Density-matrix conditions for an acyclic C₉H₁₁ cation in the Hubbard model

The neutral parent is C₉H₁₁, with the SMILES [CH2]C(C=C)=CC(=C)C=C. Its nine carbons, numbered in that order, have one π orbital each, and the eight bonds are 1–2–3–4, 5–6–7, 8–9, 2–5 and 6–8. The Hamiltonian is H = −t Σ hᵢⱼ + U Σ nᵢ↑nᵢ↓, where hᵢⱼ = Σσ (c†ᵢσ cⱼσ + h.c.) hops along a bond. Here t = 1 and U = 3, so energies are in units of t.

We bound E₀, the lowest energy of this finite lattice model with eight π electrons and any spin, by minimizing ⟨H⟩ under conditions that every two-electron density matrix obeys. The dual solutions are verified in interval arithmetic.

Bounds are rounded outwards (lower ones down, upper ones up). Gaps, gains and their percentages come from the printed numbers.

The Hückel levels are ±2.074, ±1.618, ±0.835, ±0.618 and 0, so eight free electrons close a shell below a gap of 0.618. The best determinant found, which breaks spin symmetry with |n↑ − n↓| up to 0.76, gives E₀ ≤ −5.428 and a Lanczos vector of spin 0 over 15,876 determinants gives E₀ ≤ −6.460, a correlation energy of 1.032.

Averaged over spin rotations and the symmetry (1↔7, 2↔6, 3↔8, 4↔9), the one- and two-electron density matrices have 906 distinct entries, which fix ⟨H⟩ and are tied by ⟨Σnᵢ⟩ = 8 and ⟨c†c(Σnᵢ − 8)⟩ = 0. Condition D asks for ⟨A†A⟩ ≥ 0 for every combination A of products cc, which gives blocks of 45 singlet and 36 triplet pairs. Alone, it lets all 28 electron pairs take the ground state of two electrons with the one-body terms divided by 7. That energy is at least −0.5338 for a singlet and −0.5275 for a triplet, so E₀ ≥ 28×(−0.5338) = −14.9464. This puts 6.06 electrons in one orbital.

Q does the same for c†c†, and G for c†c less a constant, with 81 charge and 81 spin operators. T1 and T2 ask for ⟨A†A + AA†⟩ ≥ 0 with A made of ccc or of c†cc, in which three-electron terms cancel. Here their terms lie on at most two atoms or on one of the 9 connected triples. Symmetry splits the blocks further.

conditions | largest block | seconds | E₀ ≥ | gap/correlation energy
DQ | 25 | 1.3 | −8.070 | 156%
DG | 41 | 3.5 | −6.794 | 32%
DQG | 41 | 4.3 | −6.718 | 25%
DQG + T1 | 45 | 5.1 | −6.632 | 17%
DQG + T2 terms within a bond | 41 | 4.5 | −6.718 | 25%
DQG + T2 terms on any two atoms | 113 | 6.6 | −6.623 | 16%
DQG + T1 + T2 | 140 | 11 | −6.547 | 8.4%

The optima found violate the missing conditions by these lowest eigenvalues, for A with a unit vector of coefficients over distinct products of spin orbitals.

optimum | Q (singlet, triplet) | G (charge, spin) | T1 (spin ½, 3/2) | T2 (spin ½, 3/2)
D | −2.9, −2.9 | −9.5, −18 | −2.4, −1.7 | −11, −11
DQ | imposed | −0.35, −0.38 | −0.099, −0.046 | −0.43, −0.36
DG | −0.067, −0.0033 | imposed | −0.043, −0.0067 | −0.047, −0.019
DQG | imposed | imposed | −0.020, −0.0064 | −0.029, −0.017
DQG + T1 | imposed | imposed | imposed | −0.016, −0.014

A most violated T2 operator at the DQG optimum has 3%, 80% and 17% of its weight on one, two and three atoms. Of the 0.171 that T1 and T2 gain together, T1 alone brings 50% and T2 within bonds 0%. Taking one block out of DQG lowers its unrounded bound by 0.237 for D's singlets, 0.203 for G's spin block, 0.076 for Q's singlets, 0.044 for G's charge block and 0.010 for D's triplets, and by under 0.001 for Q's triplets. Some of the uncertified optimal moments compare with the symmetry-averaged trial state's as follows.

moment | DQ | DQG | all five | trial state
⟨n₁⟩ | 0.828 | 0.853 | 0.838 | 0.827
⟨n₂⟩ | 0.880 | 0.877 | 0.873 | 0.871
⟨n₃⟩ | 0.954 | 0.942 | 0.958 | 0.973
⟨n₄⟩ | 0.942 | 0.927 | 0.943 | 0.958
⟨n₅⟩ | 0.791 | 0.804 | 0.776 | 0.741
⟨n₁↑n₁↓⟩ | 0.015 | 0.034 | 0.043 | 0.048
⟨n₂↑n₂↓⟩ | 0.039 | 0.098 | 0.114 | 0.119
⟨n₃↑n₃↓⟩ | 0.056 | 0.100 | 0.114 | 0.119
⟨n₄↑n₄↓⟩ | 0.046 | 0.072 | 0.083 | 0.090
⟨n₅↑n₅↓⟩ | 0.015 | 0.049 | 0.062 | 0.066
⟨h₁₂⟩ | 1.248 | 1.132 | 1.170 | 1.209
⟨h₂₃⟩ | 0.703 | 0.818 | 0.778 | 0.726
⟨h₂₅⟩ | 0.976 | 0.977 | 1.016 | 1.015
⟨h₃₄⟩ | 1.597 | 1.418 | 1.463 | 1.504
⟨S₁·S₂⟩ | −0.607 | −0.293 | −0.279 | −0.283
⟨S₂·S₃⟩ | −0.199 | −0.149 | −0.113 | −0.092
⟨S₂·S₅⟩ | −0.329 | −0.172 | −0.164 | −0.148
⟨S₃·S₄⟩ | −0.979 | −0.464 | −0.480 | −0.505
natural occupation 3 | 1.877 | 1.709 | 1.759 | 1.790
natural occupation 4 | 1.763 | 1.543 | 1.604 | 1.701
natural occupation 5 | 0.169 | 0.400 | 0.325 | 0.251
natural occupation 6 | 0.113 | 0.209 | 0.201 | 0.193

As U varies, the first three rungs give these lower bounds.

U | best determinant | trial spin | E₀ ≤ | DQ | DG | DQG | last gap/correlation energy
−4 | −19.720 | 0 | −20.645 | −112.856 | −20.929 | −20.880 | 25%
1 | −8.467 | 0 | −8.660 | −9.102 | −8.694 | −8.687 | 14%
2 | −6.718 | 0 | −7.406 | −8.470 | −7.554 | −7.521 | 17%
4 | −4.547 | 0 | −5.750 | −7.794 | −6.287 | −6.168 | 35%
8 | −2.996 | 0 | −4.209 | −7.228 | −5.364 | −5.119 | 75%
16 | −2.348 | 0 | −3.194 | −6.854 | −4.892 | −4.529 | 158%